# A lower bound for every wave function made of electron pairs in fixed orbitals: 10 electrons in 8 orbitals of methyl isocyanate with its C1–N bond stretched to 2.25 Å

Methyl isocyanate (C₂H₃NO, SMILES CN=C=O, with its heavy atoms numbered from the left), with its C1–N bond stretched from 1.41 to 2.25 Å. Bond lengths in Å: N–C3 1.19; C3–O 1.16. We keep 10 electrons in 8 localized RHF/6-31G orbitals, and freeze the other 20. Filled in the mean field: 1 = σ(C3–O), 2 = sp(N), 3 = π(C3–O), 4 = π(N–C3), 5 = σ(C1–N–C3). Empty: 6 = σ*(C1–N), 7 = π*(N–C3–O), 8 = σ*(C3–O). Only h_pp and the Coulomb and exchange integrals are kept, as no others matter below.

H = Σ h_pq E_pq + ½ Σ (pq|rs) (E_pq E_rs − δ_qr E_ps), where E_pq = a†_p↑ a_q↑ + a†_p↓ a_q↓. It is defined by these rounded integrals, in units of 10 millihartree, with h_pq = h_qp and (pq|rs) = (qp|rs) = (rs|pq). Any others are zero.
h11 = −524, h22 = −411, h33 = −392, h44 = −411, h55 = −390, h66 = −256, h77 = −381, h88 = −348
(11|11) = 90, (11|22) = 25, (11|33) = 66, (11|44) = 34, (11|55) = 30, (11|66) = 18, (11|77) = 51, (11|88) = 79, (22|22) = 67, (22|33) = 22, (22|44) = 51, (22|55) = 49, (22|66) = 38, (22|77) = 41, (22|88) = 26, (33|33) = 68, (33|44) = 28, (33|55) = 25, (33|66) = 16, (33|77) = 43, (33|88) = 61, (44|44) = 55, (44|55) = 47, (44|66) = 31, (44|77) = 48, (44|88) = 35, (55|55) = 49, (55|66) = 37, (55|77) = 41, (55|88) = 31, (66|66) = 55, (66|77) = 25, (66|88) = 18, (77|77) = 53, (77|88) = 51, (88|88) = 74
(13|13) = 8, (14|14) = 1, (15|15) = 1, (17|17) = 3, (18|18) = 18, (24|24) = 6, (25|25) = 7, (26|26) = 5, (27|27) = 3, (34|34) = 1, (37|37) = 10, (38|38) = 3, (45|45) = 2, (46|46) = 1, (47|47) = 13, (48|48) = 1, (56|56) = 8, (57|57) = 1, (58|58) = 1, (67|67) = 1, (78|78) = 4

Proved bounds are rounded outwards, the gaps between them come from the printed numbers, and a number after “at most” is rounded up. Means, estimates and other approximate numbers below are rounded one at a time, so a list of them can miss its exact total in the last digit, and one that shows as zero may just be small.

Let E be the lowest energy of 10 electrons among states in which each of these orbitals is either empty or doubly occupied (seniority zero). They include perfect pairing, the antisymmetrized geminal power and pair coupled cluster in these orbitals, so a lower bound on E limits the expectation value of H in any of those wave functions.

## Pairs as hard-core bosons

Let b_p = a_p↓ a_p↑ and N_p = b_p†b_p, which is 0 or 1. The b of different orbitals commute, and b_p b_p† = 1 − N_p. On these states
H = Σ_p (2 h_pp + (pp|pp)) N_p + Σ_{p<q} (4 (pp|qq) − 2 K_pq) N_p N_q + Σ_{p<q} K_pq (b_p†b_q + b_q†b_p),
with K_pq = (pq|pq). Count departures from the mean-field state Φ by x_i = 1 − N_i for its filled orbitals and x_a = N_a for its empty ones. Then the first two sums are
D = −2471 + 358 x1 + 193 x2 + 170 x3 + 147 x4 + 147 x5 + 75 x6 + 127 x7 + 260 x8 + 100 x1x2 + 248 x1x3 + 134 x1x4 + 118 x1x5 − 72 x1x6 − 198 x1x7 − 280 x1x8 + 88 x2x3 + 192 x2x4 + 182 x2x5 − 142 x2x6 − 158 x2x7 − 104 x2x8 + 110 x3x4 + 100 x3x5 − 64 x3x6 − 152 x3x7 − 238 x3x8 + 184 x4x5 − 122 x4x6 − 166 x4x7 − 138 x4x8 − 132 x5x6 − 162 x5x7 − 122 x5x8 + 98 x6x7 + 72 x6x8 + 196 x7x8

## A trial state

Moving a pair from i to a raises D by some Δ. If that were the only excitation, it would have the amplitude −t, with t = K/(Δ/2 + √(Δ²/4 + K²)), and would lower the energy by K t. These are the main ones. Of the twelve excitations with a nonzero K, we keep only the ten with the largest t.

| i → a | K | Δ | t | K t |
| --- | --- | --- | --- | --- |
| 1 → 7 | 3 | 287 | 0.010 | 0.03 |
| 1 → 8 | 18 | 338 | 0.0531 | 0.96 |
| 2 → 6 | 5 | 126 | 0.040 | 0.20 |
| 2 → 7 | 3 | 162 | 0.019 | 0.06 |
| 3 → 7 | 10 | 145 | 0.069 | 0.69 |
| 3 → 8 | 3 | 192 | 0.016 | 0.05 |
| 4 → 6 | 1 | 100 | 0.010 | 0.01 |
| 4 → 7 | 13 | 108 | 0.1187 | 1.54 |
| 5 → 6 | 8 | 90 | 0.0882 | 0.71 |
| 5 → 7 | 1 | 112 | 0.009 | 0.01 |

Tuning the amplitudes numerically for the lowest energy gives
ψ = exp(−0.01 b7†b1 − 0.05 b8†b1 − 0.03 b6†b2 − 0.01 b7†b2 − 0.07 b7†b3 − 0.01 b8†b3 − 0.01 b6†b4 − 0.12 b7†b4 − 0.09 b6†b5 − 0.01 b7†b5) Φ.
Summing exactly over its 42 configurations gives ⟨x⟩ ≈ (0.003, 0.001, 0.005, 0.014, 0.008, 0.009, 0.019, 0.003). D has the mean −2467.017 and the hops −8.054, both rounded up, so E ≤ −2475.07.

## A nearly linear bound on D

The squares will need a positive multiple of each x, so first get rid of most of D's products. They are large, but they are nearly those of the square of the total charge. With y_i = −x_i and y_a = x_a, the sum Σ y is zero, so we may subtract (Σ λ_p y_p)(Σ y). That takes λ_p + λ_q from the coefficient of each y_p y_q, and λ_p from that of x_p, as x² = x. If every y_p y_q had the same coefficient, taking each λ to be half of it would remove them all. In general we tune the λ numerically for the best final bound, together with the bounds on the products that remain. That tuning allows the square of any combination of the b, or of the b†, and not only the simpler squares in the next section. Tuning the λ, with general squares and nothing rounded, reaches a lower bound of about −2476.88 (computed, not proved). With
λ = (54, 46, 42, 80, 58, 20, 104, 78),
D = −2471 + 304 x1 + 147 x2 + 128 x3 + 67 x4 + 89 x5 + 55 x6 + 23 x7 + 182 x8 + 152 x1x3 + 6 x1x5 + 2 x1x6 − 40 x1x7 − 148 x1x8 + 66 x2x4 + 78 x2x5 − 76 x2x6 − 8 x2x7 + 20 x2x8 − 12 x3x4 − 2 x3x6 − 6 x3x7 − 118 x3x8 + 46 x4x5 − 22 x4x6 + 18 x4x7 + 20 x4x8 − 54 x5x6 + 14 x5x8 − 26 x6x7 − 26 x6x8 + 14 x7x8
Keep each positive product k_ia x_i x_a whose filled and empty orbitals are joined by a hop, and drop the other positive products. Bound each negative one by its own x, using x_p (1 − x_q) ≥ 0:
−40 x1x7 ≥ −40 x1, −148 x1x8 ≥ −148 x1, −76 x2x6 ≥ −76 x2, −8 x2x7 ≥ −8 x2, −12 x3x4 ≥ −12 x3, −2 x3x6 ≥ −2 x3, −6 x3x7 ≥ −6 x3, −118 x3x8 ≥ −31 x3 − 87 x8, −22 x4x6 ≥ −17 x4 − 5 x6, −54 x5x6 ≥ −54 x5, −26 x6x7 ≥ −26 x6, −26 x6x8 ≥ −26 x8
That leaves
D ≥ −2471 + 116 x1 + 63 x2 + 77 x3 + 50 x4 + 35 x5 + 24 x6 + 23 x7 + 69 x8 + 18 x4x7 + 20 x4x8 + 14 x5x8

## Squares that vanish to first order

To first order in its amplitudes, a state like ψ is annihilated by B_i = b_i† + Σ_a t_ia b_a† and by B_a = b_a + Σ_i t_ia b_i. Subtract Σ z_p B_p†B_p from H. Subtract the square of b_i†b_a + t_ia too, with the weight k_ia, which uses up a kept product and costs k_ia t_ia². That removes the hop between i and a exactly if t_ia = K_ia/(z_i + z_a + k_ia). The squares of the B also contain z_p x_p + r_p (1 − x_p), where r_p = Σ_q z_q t_pq², which we round up, and the r are what lowers the bound. A hop c between two filled or two empty orbitals becomes a square when |c| (x_p + x_q) is added, so that is taken from the x too. The z should be as large as all this allows. Subtracting μ Σ y trades the filled orbitals' coefficients against the empty ones'. The numerically tuned value μ = −3 leaves room for
z = (104.1, 47.4, 65.7, 38.5, 23.1, 27, 23.7, 69.5)
B1 = b1† + (3/127.8) b7† + (18/173.6) b8†
B2 = b2† + (5/74.4) b6† + (3/71.1) b7†
B3 = b3† + (10/89.4) b7† + (3/135.2) b8†
B4 = b4† + (1/65.5) b6† + (13/80.2) b7† + (1/128) b8†
B5 = b5† + (8/50.1) b6† + (1/46.8) b7† + (1/106.6) b8†
B6 = b6 + (5/74.4) b2 + (1/65.5) b4 + (8/50.1) b5
B7 = b7 + (3/127.8) b1 + (3/71.1) b2 + (10/89.4) b3 + (13/80.2) b4 + (1/46.8) b5
B8 = b8 + (18/173.6) b1 + (3/135.2) b3 + (1/128) b4 + (1/106.6) b5

The squares' cross terms also change the hops between two filled or two empty orbitals, to c = K_pq − Σ_s z_s t_ps t_qs. The table below adds up their unrounded sizes for each orbital, and rounds up. The c are about
−0.02 for 1–2, 7.78 for 1–3, 0.85 for 1–4, 0.92 for 1–5, −0.11 for 2–3, 5.81 for 2–4, 6.69 for 2–5, 0.56 for 3–4, −0.07 for 3–5, 1.85 for 4–5, 0.69 for 6–7, −0.04 for 6–8, 3.53 for 7–8

| orbital | coefficient of x, with μ | z | r | sizes of its leftover hops | what is left |
| --- | --- | --- | --- | --- | --- |
| 1 | 113 | 104.1 | 0.761 | 9.58 | 0.081 |
| 2 | 60 | 47.4 | 0.165 | 12.64 | 0.125 |
| 3 | 74 | 65.7 | 0.331 | 8.52 | 0.111 |
| 4 | 47 | 38.5 | 0.634 | 9.07 | 0.064 |
| 5 | 32 | 23.1 | 0.706 | 9.53 | 0.076 |
| 6 | 27 | 27 | 0.813 | 0.74 | 0.073 |
| 7 | 26 | 23.7 | 1.986 | 4.23 | 0.056 |
| 8 | 72 | 69.5 | 1.156 | 3.57 | 0.086 |

No leftover is negative. The terms k t² add up to at most 0.476. Hence E ≥ −2471 − 0.761 − 0.165 − 0.331 − 0.634 − 0.706 − 0.813 − 1.986 − 1.156 − 0.476 = −2478.028.

The lower bound is at most 2.96 below the upper bound. Evaluating each nonnegative part in ψ shows where that slack lies.

| part | slack |
| --- | --- |
| the squares for the filled orbitals | 0.74 |
| the squares for the empty orbitals | 0.52 |
| the squares for the leftover hops | 0.49 |
| the squares of the b_i†b_a + t | 0.04 |
| the products that were dropped or bounded | 1.15 |
| the leftover terms in x, and rounding | 0.01 |
| rounding of the total and of the rows above | 0.01 |

## Putting the other hops to work

A hop K between two filled or two empty orbitals was paid for by the plain square of b_p + b_q or its adjoint, which doesn't vanish on ψ. Use the square of B_p + B_q instead. It pays for part of the main hops as well, and should win back up to about K Σ_s (t_ps + t_qs)².

| hop | K | estimated gain |
| --- | --- | --- |
| 1–3 | 8 | 0.27 |
| 1–4 | 1 | 0.05 |
| 1–5 | 1 | 0.04 |
| 2–4 | 6 | 0.29 |
| 2–5 | 7 | 0.39 |
| 3–4 | 1 | 0.08 |
| 4–5 | 2 | 0.13 |
| 6–7 | 1 | 0.09 |
| 7–8 | 4 | 0.26 |

Do this for 1–3, 1–4, 1–5, 2–4, 2–5, 3–4, 4–5, 6–7 and 7–8. So subtract Σ Z_pq B_p†B_q, where the matrix Z has z on its diagonal and these K off it, and is positive definite. The amplitudes must now solve Σ_j Z_ij t_ja + Σ_b t_ib Z_ba + k_ia t_ia = K_ia, and r_p = Σ t_pq Z_qs t_sp. With μ = −5, take
z = (111.3, 57.6, 71.5, 44.8, 30.1, 29.4, 29, 74.6)
B1 = b1† − 0.001 b6† + 0.0121 b7† + 0.096 b8†
B2 = b2† + 0.0465 b6† + 0.024 b7† − 0.0012 b8†
B3 = b3† − 0.0009 b6† + 0.0967 b7† + 0.0126 b8†
B4 = b4† + 0.0044 b6† + 0.1386 b7† + 0.0024 b8†
B5 = b5† + 0.1287 b6† + 0.0065 b7† + 0.0074 b8†
B6 = b6 − 0.001 b1 + 0.0465 b2 − 0.0009 b3 + 0.0044 b4 + 0.1287 b5
B7 = b7 + 0.0121 b1 + 0.024 b2 + 0.0967 b3 + 0.1386 b4 + 0.0065 b5
B8 = b8 + 0.096 b1 − 0.0012 b2 + 0.0126 b3 + 0.0024 b4 + 0.0074 b5

The squares' cross terms also change the hops between two filled or two empty orbitals, to c = K_pq − Z_pq − Σ t_ps Z_su t_uq. The table below adds up their unrounded sizes for each orbital, and rounds up. The c are about
−0.01 for 1–2, −0.16 for 1–3, −0.12 for 1–4, −0.06 for 1–5, −0.07 for 2–3, −0.11 for 2–4, −0.18 for 2–5, −0.40 for 3–4, −0.04 for 3–5, −0.07 for 4–5, −0.21 for 6–7, −0.03 for 6–8, −0.33 for 7–8

| orbital | coefficient of x, with μ | z | r | sizes of its leftover hops | what is left |
| --- | --- | --- | --- | --- | --- |
| 1 | 111 | 111.3 | 0.702 | 0.35 | 0.052 |
| 2 | 58 | 57.6 | 0.083 | 0.38 | 0.103 |
| 3 | 72 | 71.5 | 0.293 | 0.67 | 0.123 |
| 4 | 45 | 44.8 | 0.562 | 0.7 | 0.062 |
| 5 | 30 | 30.1 | 0.495 | 0.35 | 0.045 |
| 6 | 29 | 29.4 | 0.713 | 0.24 | 0.073 |
| 7 | 28 | 29 | 1.675 | 0.54 | 0.135 |
| 8 | 74 | 74.6 | 1.061 | 0.36 | 0.101 |

No leftover is negative. Rounding the amplitudes leaves hops between filled and empty orbitals whose sizes add up to at most 0.041. The terms k t² add up to at most 0.347. Hence E ≥ −2471 − 0.702 − 0.083 − 0.293 − 0.562 − 0.495 − 0.713 − 1.675 − 1.061 − 0.041 − 0.347 = −2476.972.

The lower bound is at most 1.91 below the upper bound. Evaluating each nonnegative part in ψ shows where that slack lies.

| part | slack |
| --- | --- |
| the squares for the filled orbitals | 0.39 |
| the squares for the empty orbitals | 0.27 |
| the squares for the leftover hops | 0.02 |
| the squares of the b_i†b_a + t | 0.01 |
| the products that were dropped or bounded | 1.15 |
| the leftover terms in x, and rounding | 0.05 |
| rounding of the total and of the rows above | 0.02 |

## Testing a natural-orbital functional

Piris's functional PNOF7 prescribes the means of x_p x_q and b_p†b_q directly, without a wave function. Pair the orbitals as 1–8, 4–7 and 5–6, and let φ_p = √(⟨x_p⟩(1 − ⟨x_p⟩)). The two orbitals of a pair are excited together, with ⟨b_i†b_a⟩ = −φ_i. Orbitals of different pairs are excited independently, and yet have ⟨b_p†b_q⟩ = −φ_p φ_q. With ⟨x⟩ = 0.003, 0.016 and 0.009 for the pairs, which is near its minimum, and 0 for any other orbital, its energy is about −2474.45. That is above the proved bound, so this test doesn't rule these means out.

## Result

So, rounding outwards, −2476.98 ≤ E ≤ −2475.07 is proved for this Hamiltonian. The window is 1.91 wide (about 19 millihartree), against the 4.07 by which the upper bound lies below the mean-field determinant. Diagonalizing in floating point gives E ≈ −2475.09, which isn't part of the proof.

# The same method for 10 electrons in 8 orbitals of methyl isocyanate with its C1–N bond stretched to 3.30 Å

Methyl isocyanate (C₂H₃NO, SMILES CN=C=O, with its heavy atoms numbered from the left), with its C1–N bond stretched from 1.41 to 3.30 Å. Bond lengths in Å: N–C3 1.19; C3–O 1.16. We keep 10 electrons in 8 localized RHF/6-31G orbitals, and freeze the other 20. Filled in the mean field: 1 = σ(C3–O), 2 = sp(N), 3 = p(O), 4 = π(N–C3), 5 = σ(C1–N–C3). Empty: 6 = σ*(C1–N), 7 = π*(N–C3–O), 8 = σ*(C3–O). Only h_pp and the Coulomb and exchange integrals are kept, as no others matter below.

H = Σ h_pq E_pq + ½ Σ (pq|rs) (E_pq E_rs − δ_qr E_ps), where E_pq = a†_p↑ a_q↑ + a†_p↓ a_q↓. It is defined by these rounded integrals, in units of 10 millihartree, with h_pq = h_qp and (pq|rs) = (qp|rs) = (rs|pq). Any others are zero.
h11 = −524, h22 = −407, h33 = −390, h44 = −405, h55 = −376, h66 = −202, h77 = −378, h88 = −348
(11|11) = 91, (11|22) = 24, (11|33) = 66, (11|44) = 35, (11|55) = 32, (11|66) = 16, (11|77) = 50, (11|88) = 79, (22|22) = 73, (22|33) = 21, (22|44) = 52, (22|55) = 47, (22|66) = 26, (22|77) = 42, (22|88) = 25, (33|33) = 69, (33|44) = 28, (33|55) = 26, (33|66) = 15, (33|77) = 42, (33|88) = 61, (44|44) = 54, (44|55) = 45, (44|66) = 22, (44|77) = 48, (44|88) = 36, (55|55) = 45, (55|66) = 26, (55|77) = 41, (55|88) = 33, (66|66) = 50, (66|77) = 19, (66|88) = 16, (77|77) = 53, (77|88) = 50, (88|88) = 74
(13|13) = 8, (14|14) = 1, (15|15) = 1, (17|17) = 2, (18|18) = 18, (24|24) = 6, (25|25) = 5, (26|26) = 2, (27|27) = 4, (34|34) = 1, (37|37) = 9, (38|38) = 3, (45|45) = 2, (47|47) = 13, (48|48) = 1, (56|56) = 8, (57|57) = 1, (58|58) = 1, (78|78) = 4

Let E be the lowest energy of 10 electrons among states in which each of these orbitals is either empty or doubly occupied (seniority zero).

## Pairs as hard-core bosons

On these states
H = Σ_p (2 h_pp + (pp|pp)) N_p + Σ_{p<q} (4 (pp|qq) − 2 K_pq) N_p N_q + Σ_{p<q} K_pq (b_p†b_q + b_q†b_p),
with K_pq = (pq|pq). Count departures from the mean-field state Φ by x_i = 1 − N_i for its filled orbitals and x_a = N_a for its empty ones. Then the first two sums are
D = −2416 + 349 x1 + 187 x2 + 165 x3 + 136 x4 + 123 x5 + 46 x6 + 131 x7 + 268 x8 + 96 x1x2 + 248 x1x3 + 138 x1x4 + 126 x1x5 − 64 x1x6 − 196 x1x7 − 280 x1x8 + 84 x2x3 + 196 x2x4 + 178 x2x5 − 100 x2x6 − 160 x2x7 − 100 x2x8 + 110 x3x4 + 104 x3x5 − 60 x3x6 − 150 x3x7 − 238 x3x8 + 176 x4x5 − 88 x4x6 − 166 x4x7 − 142 x4x8 − 88 x5x6 − 162 x5x7 − 130 x5x8 + 76 x6x7 + 64 x6x8 + 192 x7x8

## A trial state

Of the eleven excitations with a nonzero K, we keep only the ten with the largest t.

| i → a | K | Δ | t | K t |
| --- | --- | --- | --- | --- |
| 1 → 7 | 2 | 284 | 0.007 | 0.01 |
| 1 → 8 | 18 | 337 | 0.0533 | 0.96 |
| 2 → 6 | 2 | 133 | 0.015 | 0.03 |
| 2 → 7 | 4 | 158 | 0.025 | 0.10 |
| 3 → 7 | 9 | 146 | 0.061 | 0.55 |
| 3 → 8 | 3 | 195 | 0.015 | 0.05 |
| 4 → 7 | 13 | 101 | 0.127 | 1.65 |
| 5 → 6 | 8 | 81 | 0.098 | 0.78 |
| 5 → 7 | 1 | 92 | 0.011 | 0.01 |
| 5 → 8 | 1 | 261 | 0.004 | 0.00 |

Tuning the amplitudes numerically for the lowest energy gives
ψ = exp(−0.05 b8†b1 − 0.01 b6†b2 − 0.02 b7†b2 − 0.06 b7†b3 − 0.01 b8†b3 − 0.12 b7†b4 − 0.1 b6†b5 − 0.01 b7†b5) Φ.
Summing exactly over its 33 configurations gives ⟨x⟩ ≈ (0.002, 0.000, 0.004, 0.014, 0.010, 0.010, 0.018, 0.003). D has the mean −2412.31 and the hops −7.70, both rounded up, so E ≤ −2420.01.

## A nearly linear bound on D

With y_i = −x_i and y_a = x_a, the sum Σ y is zero, so we may subtract (Σ λ_p y_p)(Σ y). Tuning the λ, with general squares and nothing rounded, reaches a lower bound of about −2421.58 (computed, not proved). With
λ = (60, 43, 41, 78, 66, 4, 96, 64),
D = −2416 + 289 x1 + 144 x2 + 124 x3 + 58 x4 + 57 x5 + 42 x6 + 35 x7 + 204 x8 − 7 x1x2 + 147 x1x3 − 40 x1x7 − 156 x1x8 + 75 x2x4 + 69 x2x5 − 53 x2x6 − 21 x2x7 + 7 x2x8 − 9 x3x4 − 3 x3x5 − 15 x3x6 − 13 x3x7 − 133 x3x8 + 32 x4x5 − 6 x4x6 + 8 x4x7 − 18 x5x6 − 24 x6x7 − 4 x6x8 + 32 x7x8
Keep each positive product k_ia x_i x_a whose filled and empty orbitals are joined by a hop, and drop the other positive products. Bound each negative one by its own x, using x_p (1 − x_q) ≥ 0:
−7 x1x2 ≥ −7 x2, −40 x1x7 ≥ −40 x1, −156 x1x8 ≥ −156 x1, −53 x2x6 ≥ −53 x2, −21 x2x7 ≥ −21 x2, −9 x3x4 ≥ −9 x3, −3 x3x5 ≥ −3 x3, −15 x3x6 ≥ −15 x3, −13 x3x7 ≥ −13 x3, −133 x3x8 ≥ −26 x3 − 107 x8, −6 x4x6 ≥ −6 x4, −18 x5x6 ≥ −18 x5, −24 x6x7 ≥ −24 x6, −4 x6x8 ≥ −4 x8
That leaves
D ≥ −2416 + 93 x1 + 63 x2 + 58 x3 + 52 x4 + 39 x5 + 18 x6 + 35 x7 + 93 x8 + 8 x4x7

## Squares that vanish to first order

Subtract Σ z_p B_p†B_p from H. Subtract the square of b_i†b_a + t_ia too, with the weight k_ia, which uses up a kept product and costs k_ia t_ia². That removes the hop between i and a exactly if t_ia = K_ia/(z_i + z_a + k_ia). The numerically tuned value μ = −7 leaves room for
z = (77.5, 45.2, 43.1, 37.1, 24.8, 25.4, 39.6, 97)
B1 = b1† + (2/117.1) b7† + (18/174.5) b8†
B2 = b2† + (2/70.6) b6† + (4/84.8) b7†
B3 = b3† + (9/82.7) b7† + (3/140.1) b8†
B4 = b4† + (13/84.7) b7† + (1/134.1) b8†
B5 = b5† + (8/50.2) b6† + (1/64.4) b7† + (1/121.8) b8†
B6 = b6 + (2/70.6) b2 + (8/50.2) b5
B7 = b7 + (2/117.1) b1 + (4/84.8) b2 + (9/82.7) b3 + (13/84.7) b4 + (1/64.4) b5
B8 = b8 + (18/174.5) b1 + (3/140.1) b3 + (1/134.1) b4 + (1/121.8) b5

The squares' cross terms also change the hops between two filled or two empty orbitals, to c = K_pq − Σ_s z_s t_ps t_qs. The table below adds up their unrounded sizes for each orbital, and rounds up. The c are about
−0.03 for 1–2, 7.71 for 1–3, 0.82 for 1–4, 0.91 for 1–5, −0.20 for 2–3, 5.71 for 2–4, 4.86 for 2–5, 0.32 for 3–4, −0.08 for 3–5, 1.90 for 4–5, −0.12 for 6–7, −0.03 for 6–8, 3.72 for 7–8

| orbital | coefficient of x, with μ | z | r | sizes of its leftover hops | what is left |
| --- | --- | --- | --- | --- | --- |
| 1 | 86 | 77.5 | 1.044 | 9.48 | 0.064 |
| 2 | 56 | 45.2 | 0.109 | 10.81 | 0.099 |
| 3 | 51 | 43.1 | 0.514 | 8.33 | 0.084 |
| 4 | 45 | 37.1 | 0.939 | 8.76 | 0.079 |
| 5 | 32 | 24.8 | 0.662 | 7.75 | 0.112 |
| 6 | 25 | 25.4 | 0.667 | 0.16 | 0.107 |
| 7 | 42 | 39.6 | 1.514 | 3.84 | 0.074 |
| 8 | 100 | 97 | 0.849 | 3.75 | 0.099 |

No leftover is negative. The terms k t² add up to at most 0.189. Hence E ≥ −2416 − 1.044 − 0.109 − 0.514 − 0.939 − 0.662 − 0.667 − 1.514 − 0.849 − 0.189 = −2422.487.

The lower bound is at most 2.48 below the upper bound.

| part | slack |
| --- | --- |
| the squares for the filled orbitals | 0.53 |
| the squares for the empty orbitals | 0.60 |
| the squares for the leftover hops | 0.40 |
| the squares of the b_i†b_a + t | 0.01 |
| the products that were dropped or bounded | 0.92 |
| the leftover terms in x, and rounding | 0.01 |
| rounding of the total and of the rows above | 0.01 |

## Putting the other hops to work

A hop K between two filled or two empty orbitals was paid for by the plain square of b_p + b_q or its adjoint, which doesn't vanish on ψ. Use the square of B_p + B_q instead.

| hop | K | estimated gain |
| --- | --- | --- |
| 1–3 | 8 | 0.25 |
| 1–4 | 1 | 0.04 |
| 1–5 | 1 | 0.04 |
| 2–4 | 6 | 0.25 |
| 2–5 | 5 | 0.20 |
| 3–4 | 1 | 0.07 |
| 4–5 | 2 | 0.11 |
| 7–8 | 4 | 0.24 |

Do this for 1–3, 1–4, 1–5, 2–4, 2–5, 3–4, 4–5 and 7–8. So subtract Σ Z_pq B_p†B_q, where the matrix Z has z on its diagonal and these K off it, and is positive definite. The amplitudes must now solve Σ_j Z_ij t_ja + Σ_b t_ib Z_ba + k_ia t_ia = K_ia, and r_p = Σ t_pq Z_qs t_sp. With μ = −10, take
z = (83.5, 52.5, 47.4, 41.8, 29.2, 28.4, 45.9, 103.5)
B1 = b1† − 0.0012 b6† + 0.0056 b7† + 0.0956 b8†
B2 = b2† + 0.0166 b6† + 0.0322 b7† − 0.0011 b8†
B3 = b3† + 0.0002 b6† + 0.094 b7† + 0.0123 b8†
B4 = b4† − 0.0053 b6† + 0.1325 b7† + 0.0024 b8†
B5 = b5† + 0.1377 b6† + 0.0072 b7† + 0.0066 b8†
B6 = b6 − 0.0012 b1 + 0.0166 b2 + 0.0002 b3 − 0.0053 b4 + 0.1377 b5
B7 = b7 + 0.0056 b1 + 0.0322 b2 + 0.094 b3 + 0.1325 b4 + 0.0072 b5
B8 = b8 + 0.0956 b1 − 0.0011 b2 + 0.0123 b3 + 0.0024 b4 + 0.0066 b5

The squares' cross terms also change the hops between two filled or two empty orbitals, to c = K_pq − Z_pq − Σ t_ps Z_su t_uq. The table below adds up their unrounded sizes for each orbital, and rounds up. The c are about
−0.01 for 1–2, −0.18 for 1–3, −0.11 for 1–4, −0.07 for 1–5, −0.14 for 2–3, −0.19 for 2–4, −0.08 for 2–5, −0.58 for 3–4, −0.04 for 3–5, −0.03 for 4–5, −0.10 for 6–7, −0.03 for 6–8, −0.20 for 7–8

| orbital | coefficient of x, with μ | z | r | sizes of its leftover hops | what is left |
| --- | --- | --- | --- | --- | --- |
| 1 | 83 | 83.5 | 0.952 | 0.37 | 0.082 |
| 2 | 53 | 52.5 | 0.056 | 0.42 | 0.136 |
| 3 | 48 | 47.4 | 0.431 | 0.95 | 0.081 |
| 4 | 42 | 41.8 | 0.81 | 0.92 | 0.09 |
| 5 | 29 | 29.2 | 0.546 | 0.22 | 0.126 |
| 6 | 28 | 28.4 | 0.588 | 0.13 | 0.058 |
| 7 | 45 | 45.9 | 1.304 | 0.31 | 0.094 |
| 8 | 103 | 103.5 | 0.793 | 0.24 | 0.053 |

No leftover is negative. Rounding the amplitudes leaves hops between filled and empty orbitals whose sizes add up to at most 0.039. The terms k t² add up to at most 0.141. Hence E ≥ −2416 − 0.952 − 0.056 − 0.431 − 0.81 − 0.546 − 0.588 − 1.304 − 0.793 − 0.039 − 0.141 = −2421.66.

The lower bound is at most 1.65 below the upper bound.

| part | slack |
| --- | --- |
| the squares for the filled orbitals | 0.30 |
| the squares for the empty orbitals | 0.35 |
| the squares for the leftover hops | 0.02 |
| the squares of the b_i†b_a + t | 0.00 |
| the products that were dropped or bounded | 0.92 |
| the leftover terms in x, and rounding | 0.05 |
| rounding of the total and of the rows above | 0.01 |

## Testing a natural-orbital functional

Piris's functional PNOF7 prescribes the means of x_p x_q and b_p†b_q directly, without a wave function. Pair the orbitals as 1–8, 4–7 and 5–6, and let φ_p = √(⟨x_p⟩(1 − ⟨x_p⟩)). With ⟨x⟩ = 0.003, 0.018 and 0.011 for the pairs, which is near its minimum, and 0 for any other orbital, its energy is about −2419.60. That is above the proved bound, so this test doesn't rule these means out.

## Result

So −2421.66 ≤ E ≤ −2420.01 is proved for this Hamiltonian. The window is 1.65 wide (about 17 millihartree), against the 4.01 by which the upper bound lies below the mean-field determinant. Diagonalizing in floating point gives E ≈ −2420.04, which isn't part of the proof.